Is there a gap in a qubit chain with the moves 001 ↔ 010 and 011 ↔ 101?

Each site of an infinite chain has the states |0⟩, |1⟩, and H = Σhᵢ, where hᵢ acts on 3 consecutive sites as P₁ + P₂ + P₃, with orthogonal projectors on
P₁: |001⟩ + 3|010⟩
P₂: 3|011⟩ − 2|101⟩
P₃: the span of |110⟩, |111⟩
Bound Δ, the infimum of the positive spectrum over all finite defects and domain walls between zero-energy states.

All bounds are rounded outwards (lower ones down, upper ones up). The percentage width comes from the printed bounds, as does the percentage after “at least”, which is rounded down.

The moves conserve the count N(1). Up to period 3, the repeating pattern on which no term acts is 0.

Upper bounds. H maps a finite defect in such patterns only to other shapes and positions of it, and any positive level among these is at least Δ (z is the Bloch phase per step, tried at ±1). A search of hundreds of defects for low levels gave this example:
- …000 1 000… only hops, in steps of 1. On it 10H = 10 + 3z + 3z⁻¹. At z = −1 this is 2/5.

On 4 sites, h₁+h₂ splits the strings on which it acts into connected classes:
0001 0010 0100: [[1,3,0], [3,10,3], [0,3,9]]/10, eigenvalues 0, 7/10, 13/10
0011 0101: [[103,−21], [−21,157]]/130, characteristic polynomial 130x² − 260x + 121, eigenvalues 0.737, 1.26
0110 1001 1010: [[220,0,−60], [0,13,39], [−60,39,157]]/130, characteristic polynomial (x − 1)(65x² − 130x + 2), eigenvalues (65 − 3√455)/65, 1, (65 + 3√455)/65
0111 1011 1101: [[22,−6,0], [−6,13,−6], [0,−6,17]]/13, eigenvalues 7/13, 19/13, 2
1100: 1
1110 (and 1 more with this spectrum): 2

On 5 sites, h₁+h₂+h₃ has these lowest classes:
00001 00010 00100 01000: [[1,3,0,0], [3,10,3,0], [0,3,10,3], [0,0,3,9]]/10, characteristic polynomial x(x − 1)(50x² − 100x + 41), eigenvalues 0, (10 − 3√2)/10, 1, (10 + 3√2)/10
00011 00101 00110 01001 01010: [[103,−21,0,0,0], [−21,170,0,39,0], [0,0,233,0,−21], [0,39,0,130,39], [0,0,−21,39,274]]/130, eigenvalues 0.689, 0.839, 1.48, 1.74, …
00111 01011 01101 10011 10101: [[233,−21,0,0,0], [−21,247,−60,0,0], [0,−60,260,0,−60], [0,0,0,103,−21], [0,0,−60,−21,197]]/130, eigenvalues 0.746, 1.17, 1.64, 1.89, …
01100 10001 10010 10100: [[220,0,0,−60], [0,13,39,0], [0,39,130,39], [−60,0,39,157]]/130, characteristic polynomial 1300x⁴ − 5200x³ + 6423x² − 2446x + 4, eigenvalues 0.00164, 0.750, 1.25, 2.00
01110 10110 11001 11010: [[350,−60,0,0], [−60,260,0,−60], [0,0,143,39], [0,−60,39,287]]/130, characteristic polynomial 845x⁴ − 6760x³ + 19281x² − 23044x + 9686, eigenvalues 1.01, 1.56, 2.44, 2.99
01111 10111 11011 11101: [[35,−6,0,0], [−6,26,−6,0], [0,−6,26,−6], [0,0,−6,30]]/13, characteristic polynomial (x − 2)(x − 3)(169x² − 676x + 604), eigenvalues (26 − 6√2)/13, 2, (26 + 6√2)/13, 3
11000: 1
11100: 2

A short certificate, checked exactly, is M = 0.3{h₁,h₂} + 0.7{h₂,h₃} + {h₁,h₃} + ΣᵢΣ_P aᵢ(P) Pᵢ ≥ 0, where h = ΣP:
projector | a₁, a₂, a₃ | 1 − Σa
P₁ | 0.1, 0.3, 0.21 | 0.39
P₂ | 0.6, −0.5, 0.51 | 0.39
P₃ | 0.3, 0.5, −0.19 | 0.39
The anticommutators have total weight 1 at each distance up to 2, as in H², and farther terms commute and have products ≥ 0. So the translates of M add up to at most H² − 0.39H, and Δ ≥ 0.39.

Lower bounds. Let εₘ be the least nonzero level of m consecutive terms with open ends. Terms more than 2 apart commute, so their products are ≥ 0, and ‖h‖ ≤ 1. Squaring the block and adding its translates, as Knabe did, then gives Δ ≥ (mεₘ − 2²)/(m − 2), which no length below makes positive. More flexibly, a semidefinite program makes Σᵢⱼhᵢhⱼ/(m − |i − j|) − γΣhᵢ/m + Y⊗1 − 1⊗Y ≥ 0 on the block, where Y acts on the excited states of m − 1 terms, within each class of strings that they connect. Over all translates Y cancels and only distant products are missing, so H² ≥ γH and Δ ≥ γ.
m | largest matrix | εₘ ≥ | in the class of | unknowns in Y | γ | seconds
3 | 5 | 0.00164 | 01100 | 21 | 0.399999 | 0.06
4 | 9 | 0.000180 | 011000 | – | not run | 0.01
5 | 14 | 0.00002 | 0110000 | – | not run | 0.02
6 | 28 | 0.000002 | 01100000 | – | not run | 0.03
7 | 48 | 0.0000002 | 011000000 | – | not run | 0.04
8 | 90 | 0.00000002 | 0110000000 | – | not run | 0.07
9 | 165 | 0.000000003 | 01100000000 | – | not run | 0.2

What mattered at m = 3. Each version of that inequality is limited by a worst block state (uncertified), whose products at distance 0, 1, … add up to about the best γ, in units of its energy. With Y = 0 it has 48, 50, 2% of its energy on successive terms, whereas Y forces equal shares.
version | % of its energy in the leading parts of h | products by distance | γ
Y = 0 | P₂: 48, P₃: 34, P₁: 18 | 1.000, −1.498, ≈0 | none
full | P₁: 100 | 1.000, −0.600, ≈0 | 0.399999

So 0.399999 ≤ Δ ≤ 2/5, a width of under 0.001% of the upper bound. The level ε₉ ≤ 0.000000004, with 48, 50, 2, <1, ≈0, ≈0, ≈0, ≈0, ≈0% of its energy on successive terms, lies at least 99% below Δ: the ends put it inside the bulk gap.